Consistent marginals for a spin-½ chain with XX and XZ terms

Each site n ∈ ℤ has a spin ½, with Pauli matrices Xₙ, Yₙ, Zₙ, and

H = Σₙ [−XₙXₙ₊₁ − 2 XₙZₙ₊₁].

Bound the ground-state energy per site, e, by requiring a cluster's density matrix to look translation invariant.

Gaps and percentages come from the printed, rounded numbers, unless stated otherwise.

On sites 1…5, sharing each term equally among its copies gives

K = −(1/4) (X₁X₂ + X₂X₃ + X₃X₄ + X₄X₅) − (1/2) (X₁Z₂ + X₂Z₃ + X₃Z₄ + X₄Z₅),

whose translates add up to H. The lowest of the 32 levels of K is −1.7960. So e ≥ −1.796 (bounds are verified and rounded outwards). Averaged over translations, the true state has the same reduced density matrix (marginal) on sites 1…4 and on 2…5, and minimizing ⟨K⟩ under that condition raises the bound to −1.689. To see what matters, each row below requires one more operator to have the same mean on all its copies in the cluster. Each was picked for its gain and simplicity, from up to 13 tried at that step.

operator | copies' means in the previous optimal density matrix | e ≥ | part of the full gain so far | lost if only this row is dropped (from unrounded values)
XₙXₙ₊₁ | 0.78, 0.60, 0.70, 0.39 | −1.708 | 82% | 8%
XₙZₙ₊₁ | 0.60, 0.50, 0.50, 0.60 | −1.701 | 89% | 14%
ZₙZₙ₊₁ | 0.00, 0.06, 0.13, 0.35 | −1.696 | 93% | 12%
ZₙXₙ₊₁ | −0.05, 0.39, 0.42, 0.60 | −1.689 | 100% | 6%

The multipliers of these conditions add terms that cancel between translates. Rounded, they give the certificate

K′ = 0.02 X₁X₂ − 0.44 X₂X₃ − 0.44 X₃X₄ − 0.14 X₄X₅ − 0.34 X₁Z₂ − 0.7 X₂Z₃ − 0.72 X₃Z₄ − 0.24 X₄Z₅ − 0.02 Z₁Z₂ − 0.06 Z₂Z₃ − 0.06 Z₃Z₄ + 0.14 Z₄Z₅ − 0.04 Z₂X₃ − 0.04 Z₃X₄ + 0.08 Z₄X₅.

The lowest of the 32 levels of K′ is −1.6903. So e ≥ −1.691. The last row's −1.689 uses the multipliers before rounding, in a separate certificate.

Matrix-product states of bond dimension χ give e ≤ −1.6770 (χ = 2) and −1.6776 (χ = 4 to 32). The best product state found has −1.6180, so the correlation energy is about 0.0596. The table's three lower bounds impose no condition, equal means for the terms of H, and equal marginals. The gap from the third to −1.6776 is given relative to the correlation energy.

cluster | states | no condition | terms of H | marginals | gap | time
1, 2 | 4 | −2.237 | −2.237 | −2.237 | 939% | 0.01 s
1, 2, 3 | 8 | −1.903 | −1.733 | −1.733 | 93% | 0.01 s
1…4 | 16 | −1.840 | −1.733 | −1.733 | 93% | 0.01 s
1…5 | 32 | −1.796 | −1.701 | −1.689 | 19% | 0.02 s
1…6 | 64 | −2837/1600 | −1.701 | −1.689 | 19% | 0.09 s
1…7 | 128 | −1.757 | −1.692 | −1.6802 | 4.4% | 2 s

Hence −1.6802 ≤ e ≤ −1.6776. The lower bound comes from the marginals on sites 1…7, by a separate certificate that is not printed. On sites 1…7, operators outside H close 82% of the gap left at −1.692.

uncertified mean | optimum on 5 spins | on 7 | trial state
XₙXₙ₊₁ | 0.620 | 0.635 | 0.643
XₙZₙ₊₁ | 0.534 | 0.523 | 0.517
ZₙZₙ₊₁ | 0.087 | 0.112 | 0.125
ZₙXₙ₊₁ | 0.534 | 0.523 | 0.517

The optimum has entropy 1.00 bits on sites 1…5 but 1.12 on 1…4, a drop that no translation-invariant state can have. On 1…7 the drop is 0.11 bits.

With coefficient g on O = XₙZₙ₊₁, equal marginals within sites 1…6 and freshly optimized trial states with χ ≤ 16 give:

g | e ≥ | e ≤ | product state | gap | ⟨O⟩ at the optimum | in the trial state
−0.5 | −1.059863 | −1.059839 | −1.059017 | 2.9% | 0.230 | 0.230
−1 | −1.21677 | −1.21600 | −1.20711 | 8.7% | 0.385 | 0.381
−2 | −1.689 | −1.6776 | −1.6180 | 19% | 0.534 | 0.517
−3 | −2.256 | −2.224 | −2.081 | 22% | 0.594 | 0.568
−4 | −2.866 | −2.805 | −2.562 | 25% | 0.622 | 0.592